Bound states of a waveguide junction with three leads

· · ↑ · ↑ · ·
· · A B C · ·
· · · · D E F
← G H I J K ·
· L M N O · ·
· P Q R · · ·
· · S T · · ·

A to T are unit squares. Each arrow continues its row or column to infinity. With hard walls, bound the eigenvalues λₙ of −∇² below the continuum.

Bounds are rounded outwards (lower ones down, upper ones up). Gaps and binding energies come from the printed numbers.

The leads are 1 wide, so the continuum's edge is π² = 9.869604. Cutting off the leads and separating these pieces, with Neumann conditions on all sides that aren't entirely wall, can only lower any level that lies below the edge:

piece | size | hard on | levels/π²
A | 1×1 | left, bottom | (1/2)² + (1/2)² = 1/2; too high: (1/2)² + (3/2)² = 5/2
B | 1×1 | bottom, top | too high: 0 + 1 = 1
CDJO | 1×4 | bottom | 0 + (1/8)² = 1/64; 0 + (3/8)² = 9/64; 0 + (5/8)² = 25/64; 0 + (7/8)² = 49/64; too high: 1 + (1/8)² = 65/64
EK | 1×2 | bottom, top | 0 + (1/2)² = 1/4; too high: 0 + 1 = 1
F | 1×1 | right, bottom, top | too high: (1/2)² + 1 = 5/4
GLP | 1×3 | bottom, top | 0 + (1/3)² = 1/9; 0 + (2/3)² = 4/9; too high: 0 + 1 = 1
HIMNQRST | 2×4 | bottom, top | 0 + (1/4)² = 1/16; 0 + (1/2)² = 1/4; (1/2)² + (1/4)² = 5/16; (1/2)² + (1/2)² = 1/2; 0 + (3/4)² = 9/16; (1/2)² + (3/4)² = 13/16; too high: 0 + 1 = 1

With 14 values below 1, at most 14 levels lie there. Hard walls around DEJK (2×2, with 1/2) and GHILMNPQR (3×3, with 2/9, 5/9, 5/9 and 8/9) prove at least five.

Cut each lead off. A hard wall at the cut raises the levels. A Robin wall with the coefficient κ = √(t − ε), where t is that lead's threshold, can only lower any level that lies below the energy ε. With ε at the edge, finite elements (Lehmann–Goerisch from below, Ritz from above) bracket the count:

lead kept, in widths | Robin levels ≥ | hard levels ≤ | count | time
0 | 1.711, 3.370, 3.979, 4.526, 6.419, 6.616, 7.076, 7.990, 8.453, 9.630, 10.26 | 1.737, 3.382, 4.111, 4.607, 6.574, 6.945, 8.523, 8.990, 9.689, 10.91 | 9 to 10 | 0.7 s
1/2 | 1.725, 3.376, 4.053, 4.566, 6.519, 6.783, 7.697, 8.166, 9.082, 9.642, 10.21 | 1.727, 3.378, 4.064, 4.574, 6.540, 6.831, 8.088, 8.306, 9.669, 10.10 | 9 to 10 | 0.8 s
3/2 | 1.725, 3.377, 4.058, 4.570, 6.529, 6.806, 7.859, 8.223, 9.305, 9.647, 10.11 | 1.726, 3.378, 4.059, 4.571, 6.531, 6.808, 7.884, 8.235, 9.497, 9.658, 10.40 | 10 | 0.9 s

Putting ε at each level gives the lower bounds below, and trial tails that decay at the rate κ give the upper ones. Binding is the edge minus the upper bound.

n | κ | lower | upper | binding/edge | gap/binding
1 | 2.853 | 1.72561 | 1.72563 | 82.5% | 0.00025%
2 | 2.547 | 3.37718 | 3.37724 | 65.8% | 0.00092%
3 | 2.41 | 4.05839 | 4.05843 | 58.9% | 0.00069%
4 | 2.301 | 4.57020 | 4.57023 | 53.7% | 0.00057%
5 | 1.827 | 6.52982 | 6.52985 | 33.8% | 0.00090%
6 | 1.749 | 6.80707 | 6.80716 | 31.0% | 0.0029%
7 | 1.413 | 7.87129 | 7.87150 | 20.2% | 0.011%
8 | 1.28 | 8.22918 | 8.22931 | 16.6% | 0.0079%
9 | 0.698 | 9.38180 | 9.38216 | 4.94% | 0.074%
10 | 0.4663 | 9.65163 | 9.65207 | 2.20% | 0.20%

So exactly ten levels lie below the edge. The maps give the trial probabilities in percent (uncertified), with the sign of ψ, or ± where both signs matter.

n = 1, with under 1% in the leads:
 · <1 <1 <1  ·  ·
 ·  ·  · <1 <1 <1
 2  8  7  2 <1  ·
 7 28 17  2  ·  ·
 3 15  7  ·  ·  ·
 ·  1  1  ·  ·  ·

n = 2, with under 1% in the leads:
  ·  <1  <1  <1   ·   ·
  ·   ·   ·  +8  +6  <1
 −1  ±1 +12 +27  +7   ·
 −3  −3  +9  +8   ·   ·
 −2  −8  −2   ·   ·   ·
  ·  −2  −1   ·   ·   ·

n = 3, with under 1% in the leads:
  ·  <1  <1  <1   ·   ·
  ·   ·   ·  +2  +2  <1
 −9 −13  −2  +2  +1   ·
 −8  −9  ±2  <1   ·   ·
 <1 +17 +16   ·   ·   ·
  ·  +9  +8   ·   ·   ·

n = 4, with under 1% in the leads (rounding makes the sum 99%):
  ·  <1  <1  −1   ·   ·
  ·   ·   · −14 −14  <1
 −3  ±1  +7  −9 −10   ·
−10  ±5 +15  +2   ·   ·
 −4  −2  +2   ·   ·   ·
  ·  <1  <1   ·   ·   ·

n = 5, with under 1% in the leads:
  ·  <1  <1  −1   ·   ·
  ·   ·   ·  −1  −2  <1
 −7 −15  ±2  +4  −1   ·
 ±8  ±7  ±2  +4   ·   ·
+15 ±11  −6   ·   ·   ·
  ·  −5  −9   ·   ·   ·

n = 6, with 1% in the leads:
  ·  <1  <1  −2   ·   ·
  ·   ·   ·  −4  −7  <1
 +9  ±2  +4 +12  −1   ·
 +6 −11 ±10  +7   ·   ·
 +1  ±4  ±4   ·   ·   ·
  ·  +8  +7   ·   ·   ·

n = 7, with 10% in the leads:
  ·  +3 +16 +51   ·   ·
  ·   ·   ·  +8  −3  <1
 <1  <1  +1  ±1  −4   ·
 <1  −1  ±1  <1   ·   ·
 +1  <1  <1   ·   ·   ·
  ·  <1  <1   ·   ·   ·

n = 8, with 4% in the leads:
  ·  <1  <1  <1   ·   ·
  ·   ·   ·  <1  <1  <1
+15 −11 −15  ±1  <1   ·
 +5  ±3 ±14  +5   ·   ·
 −4  ±6 +11   ·   ·   ·
  ·  −5  −1   ·   ·   ·

n = 9, with 37% in the leads:
  · +44 +11  −4   ·   ·
  ·   ·   ·  −2  <1  <1
 <1  <1  <1  +1  +1   ·
 <1  <1  <1  <1   ·   ·
 <1  <1  <1   ·   ·   ·
  ·  <1  <1   ·   ·   ·

n = 10, with 2% in the leads:
  ·  <1  <1  <1   ·   ·
  ·   ·   ·  ±3 +24  +7
 +1  −1  ±4 −20  ±3   ·
 +4  −7 +10  ±2   ·   ·
 +6  ±3  −1   ·   ·   ·
  ·  +1  +1   ·   ·   ·